Saturation field of competing exchange on the maple-leaf lattice with centred hexagons, J = (0.5, 1, −1, 0.6)

Spins 1/2 sit on the infinite maple-leaf lattice with centred hexagons. Its 2D cell has seven sites (A1 to A6, B), and A5(0,−1) is A5 shifted by (0,−1) cells. Each cell's 21 bonds form four symmetry classes:
class 1, J₁ = 0.5: A1–A3, A1–A4, A2–A5(0,−1), A2–A6(0,−1), A3–A4, A5–A6 (making triangles)
class 2, J₂ = 1: A1–A2, A3–A6, A4–A5(1,0) (making dimers)
class 3, J₃ = −1: A1–A5(1,0), A1–A6(0,−1), A2–A3, A2–A4(−1,−1), A3–A5, A4–A6 (making hexagons)
class 4, J₄ = 0.6: A1–B(1,0), A2–B, A3–B, A4–B(1,1), A5–B, A6–B(1,1) (spokes, making six-arm stars)
H = Σ J Sᵢ·Sⱼ − h Σ Sᶻᵢ counts each bond once, with ħ = 1. Bound h*, the least h at which the fully polarized state is a ground state.

Bounds are rounded outwards (lower ones down, upper ones up). Gaps come from the printed bounds.

Let p₁, p₂, p₃, p₄ average the singlet projector Π = 1/4 − S·S by class, and n average ν = 1/2 − Sᶻ. A cell's energy exceeds the polarized state's by −3p₁ − 3p₂ + 6p₃ − 3.6 p₄ + 7hn. Since 0 ≤ Πᵢⱼ ≤ νᵢ + νⱼ, and the antiferromagnetic couplings sum to 2.6 at A1 and 3.6 at B, h* ≤ 3.6.

Give a magnon, or one flipped spin, the amplitudes u = −3, −3, −4, 5, −5, 4, 10 on A1, A2, A3, A4, A5, A6, B, changing sign with each step along the second axis. A bond's Π is then (Δu)²/2, and by class Σ(Δu)² is 2 × 1² + 2 × 8² + 2 × 9² = 292, 8² + 10² = 164, 4 × 1² + 2 × 2² = 12 and 2 × 13² + 2 × 14² + 2 × 15² = 1180. So h* ≥ (0.5 × 292 + 164 − 12 + 0.6 × 1180)/(2 × 200) = 503/200 = 2.515.

This optimized state lies below the polarized one for h under its entry, by interval arithmetic.
state | h* ≥
one magnon, with Bloch phases (120°, 120°) per cell | 2.564
A search for compact bound states of two, three or four magnons found none that beats one magnon.

Spread the coefficients of −3p₁ − 3p₂ + 6p₃ − 3.6 p₄ + 7hn over a cluster to make an operator W, perhaps with added terms whose weights cancel over equivalent places. If W ≥ 0, then summing its symmetry copies shows that no state lies below the polarized one, so h* ≤ h. Here is one of 12 clusters tried with tuned weights, the best trade-off of bound and simplicity in its size range:
I, a class-1 bond with four of its eight neighbours: A1, A3, A2, A4, A5(1,0), B
The table has the best h at which a search by Newton's method certified each, to 0.001, with the number of free weights in brackets.
cluster | sites | equal weights | tuned weights | added pair terms | added three-site terms | gap relative to 2.564 | seconds
I | 6 | 2.926 | 2.565 (9) | 2.565 (21) | 2.565 (35) | 0.039% | 0.4

At h = 2.57, number the sites of I from 1 to 6 and share out these weights evenly:
Π, class 1, total −3: −0.39 over 1–2; −0.8 over 1–4; −1.81 over 2–4
Π, class 2, total −3: −1.75 over 1–3; −1.25 over 4–5
Π, class 3, total 6: 3.38 over 1–5; 2.62 over 2–3
Π, class 4, total −3.6: −1.8 over 2–6; −1.8 over 3–6
ν, A sites, total 15.42: 2.33 over 1; 4.6 over 2; 4.44 over 3; 3.03 over 4; 1.02 over 5
ν, B sites, total 2.57: 2.57 over 6
With 1 to 6 flipped spins, W's lowest levels are 0.0051, 0.20, 1.1, 4.4, 11, 18. Interval Cholesky factorization proves W ≥ 0.0050 outside the polarized state, where it vanishes, so h* ≤ 2.57. The table's 2.565 comes from a separate certificate at that h, with the weights tuned to seven decimals.

The best upper bound is the table's entry for I with tuned weights, whose certificate isn't printed. So 2.564 ≤ h* ≤ 2.565. The two sides are only 0.001 apart.